The spectral gap from a supersymmetric partner

(a) On the line let W = 2x³ + x/2 + 3/2 and H₋ = −d²/dx² + W² − W′. Bound the gap Δ above its ground state.
(b) As in (a), with W = 2x³ + x + 3/2.
(c) As in (a), with W = 2x³ + 3x/2 + 3/2.

Bounds are rounded outwards (lower ones down, upper ones up). Percentages come from the rounded numbers as printed.

(a) With Q = d/dx + W, H₋ = Q†Q annihilates the normalizable exp(−∫W). QQ† has the same spectrum without that zero, so Δ is the lowest level of H = QQ† = −d²/dx² + V, with V = W² + W′. Here V = 4x⁶ + 2x⁴ + 6x³ + 25x²/4 + 3x/2 + 11/4.

As H = H₋ + 2W′ and
  2W′ − 1 = 12x² ≥ 0
the Bakry–Émery bound is Δ ≥ 1.

For real w(x), integrating ‖ψ′ + wψ‖² by parts gives H = A†A + U, with A = d/dx + w and U = V + w′ − w². As A†A ≥ 0, Δ ≥ inf U, and a number lies under U if the difference can be written with no negative term.

With w = ax, U = 4x⁶ + 2x⁴ + 6x³ + (25/4 − a²)x² + 3x/2 + a + 11/4, and inf U is largest near a = 1.54. For w = 3x/2,
  w′ = 3/2 and w² = 9x²/4
  U = 4x⁶ + 2x⁴ + 6x³ + 4x² + 3x/2 + 17/4
  U − 31/8 = 4x⁶ + 2x⁴ + 6x³ + 4x² + 3x/2 + 3/8 = (3/2)(x + 1/2)² + 4x²(x + 1/2)²(x − 1/2)² + 4x²(x + 3/4)² ≥ 0
so Δ ≥ 31/8 > 3.87.

With w = bx + a, U = 4x⁶ + 2x⁴ + 6x³ + (25/4 − b²)x² + (3/2 − 2ab)x − a² + b + 11/4, and inf U is largest near a = 0.528 and b = 2.39. For w = 5x/2 + 7/12,
  w′ = 5/2 and w² = 25x²/4 + 35x/12 + 49/144
  U = 4x⁶ + 2x⁴ + 6x³ − 17x/12 + 707/144
  U − 37/8 = 4x⁶ + 2x⁴ + 6x³ − 17x/12 + 41/144 = (x + 3/4)²[(x − 1/4)²[4(x − 1/2)² + 9/2] + (x − 3/8)² + 1413/94784] + (19321/94784)(x − 115/834)² ≥ 0
so Δ ≥ 37/8 > 4.62.

No orthogonality is needed for an upper bound on the partner. Take ψ = φ = e^(−5(x + 1/6)²/3), so that ψ′/φ = −10x/3 − 5/9. Averaging over the normalized φ², x is Gaussian with mean −1/6 and variance 3/20, so ⟨x⟩ = −1/6, ⟨x²⟩ = 8/45, ⟨x³⟩ = −43/540, ⟨x⁴⟩ = 1511/16200 and ⟨x⁶⟩ = 5869/72900. Then
  kinetic = ⟨100x²/9 + 100x/27 + 25/81⟩ = 160/81 − 50/81 + 25/81 = 5/3
  potential = ⟨4x⁶ + 2x⁴ + 6x³ + 25x²/4 + 3x/2 + 11/4⟩ = 5869/18225 + 1511/8100 − 43/90 + 10/9 − 1/4 + 11/4 = 53099/14580
and Δ ≤ 5/3 + 53099/14580 = 77399/14580 < 5.31.

So 4.62 ≤ Δ ≤ 5.31, a gap of 13% of Δ itself. Numerically (uncertified) Δ ≈ 5.253. On the same scale the lower bounds 1.00, 3.87 and 4.62 miss it by 81%, 26% and 12%, and the upper by 1.1%.

(b) Here V = 4x⁶ + 4x⁴ + 6x³ + 7x² + 3x + 13/4.

As H = H₋ + 2W′ and
  2W′ − 2 = 12x² ≥ 0
the Bakry–Émery bound is Δ ≥ 2.

With w = ax, U = 4x⁶ + 4x⁴ + 6x³ + (7 − a²)x² + 3x + a + 13/4, and inf U is largest near a = 1.67. For w = 2x,
  w′ = 2 and w² = 4x²
  U = 4x⁶ + 4x⁴ + 6x³ + 3x² + 3x + 21/4
  U − 3739/972 = 4x⁶ + 4x⁴ + 6x³ + 3x² + 3x + 341/243 = (x + 2/3)²[4x²(x − 2/3)² + (68/9)(x − 55/204)² + 1567/918] + (73/36)(x + 4/9)² ≥ 0
so Δ ≥ 3739/972 > 3.846.

With w = bx + a, U = 4x⁶ + 4x⁴ + 6x³ + (7 − b²)x² + (3 − 2ab)x − a² + b + 13/4, and inf U is largest near a = 0.730 and b = 2.71. For w = 11x/4 + 3/4,
  w′ = 11/4 and w² = 121x²/16 + 33x/8 + 9/16
  U = 4x⁶ + 4x⁴ + 6x³ − 9x²/16 − 9x/8 + 87/16
  U − 209/40 = 4x⁶ + 4x⁴ + 6x³ − 9x²/16 − 9x/8 + 17/80 = (x − 1/4)²[(x + 5/8)²[4(x − 3/8)² + 35/8] + 2(x + 13/16)² + 481/33792] + (5/2112)(x − 19/10)² ≥ 0
so Δ ≥ 209/40 = 5.225.

With w = kx³ + bx + a, U = (4 − k²)x⁶ + (4 − 2bk)x⁴ + (6 − 2ak)x³ + (−b² + 3k + 7)x² + (3 − 2ab)x − a² + b + 13/4, and inf U is largest near a = 0.638, b = 2.67 and k = 0.859. For w = 4x³/5 + 13x/5 + 3/5,
  w′ = 12x²/5 + 13/5 and w² = 16x⁶/25 + 104x⁴/25 + 24x³/25 + 169x²/25 + 78x/25 + 9/25
  U = 84x⁶/25 − 4x⁴/25 + 126x³/25 + 66x²/25 − 3x/25 + 549/100
  U − 13959/2560 = (x + 3/4)²[(84/25)x²(x − 3/4)² + (181/50)(x − 39/724)² + 1009/18100] + 19x²/320 ≥ 0
so Δ ≥ 13959/2560 > 5.452.

Take ψ = (1 + 3x/5)φ with φ = e^(−3(x + 1/2)²/2), so that ψ′/φ = −9x²/5 − 39x/10 − 9/10. Averaging over the normalized φ², x is Gaussian with mean −1/2 and variance 1/6, so ⟨x⟩ = −1/2, ⟨x²⟩ = 5/12, ⟨x³⟩ = −3/8, ⟨x⁴⟩ = 19/48, ⟨x⁵⟩ = −43/96, ⟨x⁶⟩ = 319/576, ⟨x⁷⟩ = −835/1152 and ⟨x⁸⟩ = 6971/6912. Then
  norm = ⟨9x²/25 + 6x/5 + 1⟩ = 3/20 − 3/5 + 1 = 11/20
  kinetic = ⟨81x⁴/25 + 351x³/25 + 369x²/20 + 351x/50 + 81/100⟩ = 513/400 − 1053/200 + 123/16 − 351/100 + 81/100 = 201/200
  potential = ⟨36x⁸/25 + 24x⁷/5 + 136x⁶/25 + 174x⁵/25 + 343x⁴/25 + 387x³/25 + 1177x²/100 + 69x/10 + 13/4⟩ = 6971/4800 − 167/48 + 5423/1800 − 1247/400 + 6517/1200 − 1161/200 + 1177/240 − 69/20 + 13/4 = 31657/14400
and Δ ≤ (201/200 + 31657/14400)/(11/20) = 46129/7920 < 5.825.

So 5.452 ≤ Δ ≤ 5.825, a gap of 6.4% of Δ itself. Numerically (uncertified) Δ ≈ 5.7861. On the same scale the lower bounds 2.000, 3.846, 5.225 and 5.452 miss it by 65%, 34%, 9.7% and 5.8%, and the upper by 0.67%.

(c) Here V = 4x⁶ + 6x⁴ + 6x³ + 33x²/4 + 9x/2 + 15/4.

As H = H₋ + 2W′ and
  2W′ − 3 = 12x² ≥ 0
the Bakry–Émery bound is Δ ≥ 3.

With w = ax, U = 4x⁶ + 6x⁴ + 6x³ + (33/4 − a²)x² + 9x/2 + a + 15/4, and inf U is largest near a = 1.84. For w = 2x,
  w′ = 2 and w² = 4x²
  U = 4x⁶ + 6x⁴ + 6x³ + 17x²/4 + 9x/2 + 23/4
  U − 25/6 = 4x⁶ + 6x⁴ + 6x³ + 17x²/4 + 9x/2 + 19/12 = (x + 1/2)²[4x²(x − 1/2)² + (x − 1)² + 7x²] + 3(x + 2/3)² ≥ 0
so Δ ≥ 25/6 > 4.16.

With w = bx + a, U = 4x⁶ + 6x⁴ + 6x³ + (33/4 − b²)x² + (9/2 − 2ab)x − a² + b + 15/4, and inf U is largest near a = 0.886 and b = 3.06. For w = 3x + 7/8,
  w′ = 3 and w² = 9x² + 21x/4 + 49/64
  U = 4x⁶ + 6x⁴ + 6x³ − 3x²/4 − 3x/4 + 383/64
  U − 23/4 = 4x⁶ + 6x⁴ + 6x³ − 3x²/4 − 3x/4 + 15/64 = (x − 1/4)²[(x + 1/2)²[4(x − 1/4)² + 337/174] + (484/87)(x + 329/484)²] + (2601/7744)(x + 35/102)² ≥ 0
so Δ ≥ 23/4 = 5.75.

Take ψ = φ = e^(−2(x + 1/4)²), so that ψ′/φ = −4x − 1. Averaging over the normalized φ², x is Gaussian with mean −1/4 and variance 1/8, so ⟨x⟩ = −1/4, ⟨x²⟩ = 3/16, ⟨x³⟩ = −7/64, ⟨x⁴⟩ = 25/256 and ⟨x⁶⟩ = 331/4096. Then
  kinetic = ⟨16x² + 8x + 1⟩ = 3 − 2 + 1 = 2
  potential = ⟨4x⁶ + 6x⁴ + 6x³ + 33x²/4 + 9x/2 + 15/4⟩ = 331/1024 + 75/128 − 21/32 + 99/64 − 9/8 + 15/4 = 4531/1024
and Δ ≤ 2 + 4531/1024 = 6579/1024 < 6.43.

So 5.75 ≤ Δ ≤ 6.43, a gap of 11% of Δ itself. Numerically (uncertified) Δ ≈ 6.367. On the same scale the lower bounds 3.00, 4.16 and 5.75 miss it by 53%, 35% and 9.7%, and the upper by 0.99%.